How densely can bosons fill a Landau level with some angular momenta forbidden?

Bosons with three flavours occupy one Landau level of the infinite plane, with magnetic length 1, and m is a pair's relative angular momentum. We bound the greatest filling ν, in particles per flux quantum, at which (a) no pair has m = 0 or 4; (b) no pair has m = 0, 3 or 4.

Ceilings on ν are rounded up, and ratios come from the printed numbers.

The guiding centres Rⱼ have a structure factor s = ⟨|Σⱼ exp(ik·Rⱼ)|²⟩/N ≥ 0, averaged over angles and without the mean density's peak. Write x = k² and [f] = ∫s f exp(−x/2) dx. A particle has on average aₘ = 2ν − 2(−1)ᵐ + [Lₘ] ≥ 0 partners of relative angular momentum m, with Laguerre's Lₘ(x). Swapping a pair's flavours gives (−1)ᵐ, so the SU(3) generators' structure factor, also nonnegative, has moments [Lₘ]′ = 16/3 + (2/3)aₘ for even m and −16/3 − (4/3)aₘ for odd m. A nonnegative function has a nonnegative moment, and adding amplitudes until only ν is left caps ν. Interval arithmetic proves each inequality for all x ≥ 0.

(a) a₀ = a₄ = 0. Halperin's state, with powers 6 (like) and 5 (unlike), reaches ν = 3/16.
W = (709/750)L₀ + 0.032L₁ − (17/1500)L₂ + (4/375)L₃ + (67/3000)L₄ = 0.999 − (49/375)x + (58/375)x²/2 − 0.1x³/6 + (67/3000)x⁴/24 ≥ 0
Y = 0.046L₀ + 0.024L₁ + 0.017L₂ + 0.008L₃ + 0.004L₄ = 0.099 − 0.098x + 0.065x²/2 − 0.024x³/6 + 0.004x⁴/24 ≥ 0

x | 0.5 | 1 | 2.5 | 4 | 7 | 9.5 | 15
W | 0.951 | 0.930 | 0.932 | 0.885 | 0.391 | 0.027 | 7.298
Y | 0.058 | 0.030 | 0.001 | 0.014 | 0.034 | 0.029 | 0.879

So 0 ≤ [W] + [Y]′ = 2.014 − 1.998ν, and ν ≤ 1.0081.

(b) a₀ = a₃ = a₄ = 0. Halperin's state, with powers 6 (like) and 5 (unlike), reaches ν = 3/16.
W = 0.935L₀ + 0.028L₃ + 0.037L₄ = 1 − 0.232x + 0.306x²/2 − 0.176x³/6 + 0.037x⁴/24 ≥ 0

x | 0.5 | 1 | 2 | 4 | 7 | 9.5 | 15
W | 0.92 | 0.89 | 0.94 | 1.04 | 0.51 | 0.01 | 10.99

So 0 ≤ [W] = 1.888 − 2ν, and ν ≤ 0.9440.

Optimized ceilings on ν follow, first from the pair constraints up to a given m, and last with one group of them left out.

Constraints | (a) | (b) | Time
m ≤ 4 | 1.0001 | 0.9434 | 0.03 s
m ≤ 5 | 1.0001 | 0.9434 | 0.03 s
m ≤ 7 | 0.9662 | 0.9434 | 0.06 s
m ≤ 11 | 0.9442 | 0.9393 | 0.08 s
m ≤ 15 | 0.9397 | 0.9340 | 0.1 s
m ≤ 19 | 0.9391 | 0.9328 | 0.2 s
m ≤ 19 without aₘ ≥ 0 | 0.9625 | 0.9431 | –
m ≤ 19 without the flavour channel | 1.0001 | 0.9432 | –

So the greatest filling lies (a) between 3/16 and 0.9391, a ratio of 5.01; (b) between 3/16 and 0.9328, a ratio of 4.97. With pair constraints alone, the relaxations' optima begin with these uncertified amplitudes, where 0 means under 0.0005:

m | 0 | 1 | 2 | 3 | 4 | 5 | 6 | 7 | 8 | 9
(a) aₘ | 0 | 2.96 | 2.37 | 1.35 | 0 | 2.95 | 5.24 | 0 | 0.28 | 0
(b) aₘ | 0 | 2.78 | 3.13 | 0 | 0 | 5.51 | 3.01 | 0 | 0 | 0